Building Bazley's bound for ¹Σ⁺, ³Σ⁺ and ³Π in BeLiHe⁷⁺ (line with spacings R and 3R/2, R = 0.8 bohr)

Two electrons move in the continuum around fixed nuclei: Be, He and Li lie on a line in that order, with spacings R and 3R/2, where R = 0.8. In atomic units Ĥ = h₁ + h₂ + 1/r₁₂, with h = −∇²/2 − 4/r_Be − 2/r_He − 3/r_Li. Energies omit the nuclear repulsion, 8/0.8 + 6/1.2 + 12/2 = 21. The point group is C∞v, of whose rotations about the z axis only multiples of 45° are used to sort the states. In each of the sectors ¹Σ⁺ (totally symmetric), ³Σ⁺ and ³Π (transforming like x), the levels are E₀ ≤ E₁ ≤ …, with each multiplet counted once. Which configurations carry the lower bound on E₀?

Bounds are rounded outwards (lower ones down, upper ones up). Gaps and percentages come from the printed numbers.

The states of h below −1.97 are counted by the eigenvalues above 1 of its Birman–Schwinger kernel. Expanding that in 1950 Sturmians, with a bound on the rest, shows that eigenvalue number 29 is at most 0.979, so there are only 28: 10×σ + 5×π + 3×δ + φ. Gaussian orbitals |i⟩ approximate those, and 3×π + 5×σ + δ more, marked °, allow for correlation. Bounds on their residuals prove h ≥ Σ eᵢ|i⟩⟨i| − 1.97(1 − P), where P projects on all 41. These are the main ones used below, with their radius about the centre of charge, their mean inverse distance from each kind of centre (which shows where they sit) and their e:

orbital | √⟨r²⟩ | ⟨1/r_Be⟩ | ⟨1/r_He⟩ | ⟨1/r_Li⟩ | e
1σ | 0.876 | 3.83 | 1.45 | 0.53 | −12.174
2σ | 1.02 | 0.87 | 1.45 | 2.16 | −8.589
3σ | 0.996 | 1.22 | 1.89 | 1.75 | −7.307
1π | 1.14 | 1.10 | 1.10 | 0.62 | −5.478
4σ | 1.6 | 1.07 | 0.83 | 0.50 | −4.588
2π | 1.5 | 0.75 | 0.78 | 0.86 | −4.144
5σ | 1.8 | 0.72 | 0.79 | 0.71 | −3.776
6σ | 1.5 | 0.92 | 0.93 | 1.00 | −3.517
3π | 2.2 | 0.61 | 0.67 | 0.49 | −2.999
4π | 2.0 | 0.62 | 0.58 | 0.62 | −2.765
6π° | 1.6 | 0.96 | 1.43 | 0.60 | −1.669
12σ° | 1.7 | 1.22 | 1.26 | 0.93 | −0.923
8π° | 1.8 | 1.26 | 0.88 | 0.90 | −0.809
15σ° | 1.7 | 3.33 | 1.14 | 0.92 | −0.065

Without repulsion a configuration has its bare energy, the sum of its e. A state with an electron outside P is only known to lie above −12.174 − 1.97 = −14.144, a ceiling on every bound from these orbitals. Bazley's projection restores part of the repulsion: by Cauchy–Schwarz, 1/r₁₂ is at least the operator that is (Q r₁₂ Q)⁻¹ on a set Q of configurations and 0 elsewhere, so that replacement lowers every level. A bound is set either by an eigenvalue of the matrix inside Q or by something left outside. Q starts from the lowest configuration. Each later step adds the lowest one outside if that holds the bound down, and otherwise the one that gains most at that step. The first few give a certificate: with their bare energies D on a diagonal and a rounded matrix M ≥ Q r₁₂ Q, completing squares in D + M⁻¹ − x leaves as many negative ones as there are eigenvalues below x. That is done with the exact M⁻¹ and shown rounded, without terms under 0.0005, and rounding M and x can leave it a little below the table's row for the same configurations. The conclusions use each table's last row, and not these short certificates.

¹Σ⁺ has 15·16/2 (σ⊗σ) + 8·9/2 (π⊗π) + 4·5/2 (δ⊗δ) + 1·2/2 (φ⊗φ) = 167 configurations. From above, 256 correlated Gaussians give −22.1230, which leaves 2.2250 to recover from bare (1σ)².

added to Q | its bare energy | bound set by | E₀ ≥ | recovered
(1σ)² | −12.174 − 12.174 = −24.348 | Q's matrix | −22.602 | 78.5%
1σ 4σ | −12.174 − 4.588 = −16.762 | Q's matrix | −22.565 | 80.1%
1σ 2σ | −12.174 − 8.589 = −20.763 | Q's matrix | −22.545 | 81.0%
1σ 3σ | −12.174 − 7.307 = −19.481 | Q's matrix | −22.522 | 82.1%
1σ 15σ° | −12.174 − 0.065 = −12.239 | Q's matrix | −22.504 | 82.9%
1σ 6σ | −12.174 − 3.517 = −15.691 | Q's matrix | −22.487 | 83.6%
1σ 12σ° | −12.174 − 0.923 = −13.097 | Q's matrix | −22.474 | 84.2%
all 167 |  | Q's matrix | −22.293 | 92.4%

For the first three, with x = −22.549:

rows of M | rows of M⁻¹, to four decimals | diagonal of D + M⁻¹ − x
0.574  −0.135  −0.117 | 1.8125  0.1808  0.1363 | 0.0135
−0.135  1.337  0.022 | 0.1808  0.7661  0.0028 | 6.5531
−0.117  0.022  1.527 | 0.1363  0.0028  0.6653 | 2.4513

The quadratic form is about 6.553(v₂ + 0.028v₁)² + 2.451(v₃ + 0.056v₁)² + 0.0009v₁². Outside Q nothing is below 1σ 3σ at −19.481, so E₀ ≥ −22.549, against the table's −22.545.

³Σ⁺ has 15·14/2 (σ⊗σ) + 8·7/2 (π⊗π) + 4·3/2 (δ⊗δ) = 139 configurations. From above, 256 correlated Gaussians give −20.0695, which leaves 0.6935 to recover from bare 1σ 2σ.

added to Q | its bare energy | bound set by | E₀ ≥ | recovered
1σ 2σ | −12.174 − 8.589 = −20.763 | Q's matrix | −20.136 | 90.4%
1σ 3σ | −12.174 − 7.307 = −19.481 | Q's matrix | −20.109 | 94.3%
2σ 3σ | −8.589 − 7.307 = −15.896 | Q's matrix | −20.100 | 95.6%
2σ 4σ | −8.589 − 4.588 = −13.177 | Q's matrix | −20.098 | 95.9%
1σ 5σ | −12.174 − 3.776 = −15.950 | Q's matrix | −20.096 | 96.2%
1σ 15σ° | −12.174 − 0.065 = −12.239 | Q's matrix | −20.095 | 96.3%
3σ 5σ | −7.307 − 3.776 = −11.083 | Q's matrix | −20.094 | 96.5%
all 139 |  | Q's matrix | −20.082 | 98.2%

For the first three, with x = −20.101:

rows of M | rows of M⁻¹, to four decimals | diagonal of D + M⁻¹ − x
1.594  −0.443  −0.198 | 0.6974  0.2170  0.0782 | 0.0354
−0.443  1.381  0.118 | 0.2170  0.7968  −0.0355 | 1.4168
−0.198  0.118  1.439 | 0.0782  −0.0355  0.7086 | 4.9136

The quadratic form is about 4.914(v₃ + 0.016v₁ − 0.007v₂)² + 1.417(v₂ + 0.154v₁)² + 0.0007v₁². Outside Q nothing is below 1σ 4σ at −16.762, so E₀ ≥ −20.101, against the table's −20.100.

³Π has 15·8 (σ⊗π) + 8·4 (π⊗δ) + 4·1 (δ⊗φ) = 156 configurations. From above, 256 correlated Gaussians give −16.7095, which leaves 0.9425 to recover from bare 1σ 1π.

added to Q | its bare energy | bound set by | E₀ ≥ | recovered
1σ 1π | −12.174 − 5.478 = −17.652 | Q's matrix | −16.814 | 88.9%
1σ 2π | −12.174 − 4.144 = −16.318 | Q's matrix | −16.800 | 90.4%
1σ 3π | −12.174 − 2.999 = −15.173 | Q's matrix | −16.790 | 91.5%
1σ 6π° | −12.174 − 1.669 = −13.843 | Q's matrix | −16.782 | 92.3%
1π 4σ | −5.478 − 4.588 = −10.066 | Q's matrix | −16.774 | 93.2%
1σ 4π | −12.174 − 2.765 = −14.939 | Q's matrix | −16.770 | 93.6%
1σ 8π° | −12.174 − 0.809 = −12.983 | Q's matrix | −16.767 | 93.9%
all 156 |  | Q's matrix | −16.724 | 98.5%

For the first three, with x = −16.791:

rows of M | rows of M⁻¹, to four decimals | diagonal of D + M⁻¹ − x
1.194  −0.271  0.218 | 0.8797  0.1241  −0.0767 | 0.0187
−0.271  1.750  −0.276 | 0.1241  0.6013  0.0676 | 1.0743
0.218  −0.276  2.054 | −0.0767  0.0676  0.5041 | 2.1221

The quadratic form is about 2.122(v₃ − 0.036v₁ + 0.032v₂)² + 1.072(v₂ + 0.118v₁)² + 0.0010v₁². Outside Q nothing is below 1σ 4π at −14.939, so E₀ ≥ −16.791, against the table's −16.790.

Taking out of the full Q every configuration with an orbital of one symmetry lowers the bounds by:

orbitals | ¹Σ⁺ | ³Σ⁺ | ³Π
σ | 2.055 (to bare (1σ)²) | 0.681 (to bare 1σ 2σ) | 0.928 (to bare 1σ 1π)
π | 0.049 | 0.002 | 0.928 (to bare 1σ 1π)
δ | 0.001 | under 0.001 | 0.009
φ | under 0.001 | unused | under 0.001

The full bounds took 26 s. In the vector that attains each (uncertified), the slack comes from the projected repulsion and from replacing h by e. Those two parts reach from the unrounded bound up to that vector's own true energy, and so need not add up to the gap to the Gaussians' upper bound. That gap is also given relative to the ionization energy (the ion's ground energy, from a separate trial function, less this level's upper bound: −12.172 + 22.123 = 9.951 for ¹Σ⁺, −12.172 + 20.069 = 7.897 for ³Σ⁺, −12.172 + 16.709 = 4.537 for ³Π).

sector | leading weights | true − projected repulsion | ⟨h₁ + h₂⟩ − bare | gap
¹Σ⁺ | (1σ)² 0.981, 1σ 2σ 0.0096, 1σ 3σ 0.0031 | 2.1278 − 1.9525 = 0.1753 | 0.0118 | 0.1700 (1.7%)
³Σ⁺ | 1σ 2σ 0.971, 1σ 3σ 0.028, 2σ 3σ 0.00034 | 0.6442 − 0.6418 = 0.0024 | 0.0102 | 0.0125 (0.16%)
³Π | 1σ 1π 0.969, 1σ 2π 0.024, 1σ 3π 0.0032 | 0.8836 − 0.8733 = 0.0103 | 0.0071 | 0.0145 (0.32%)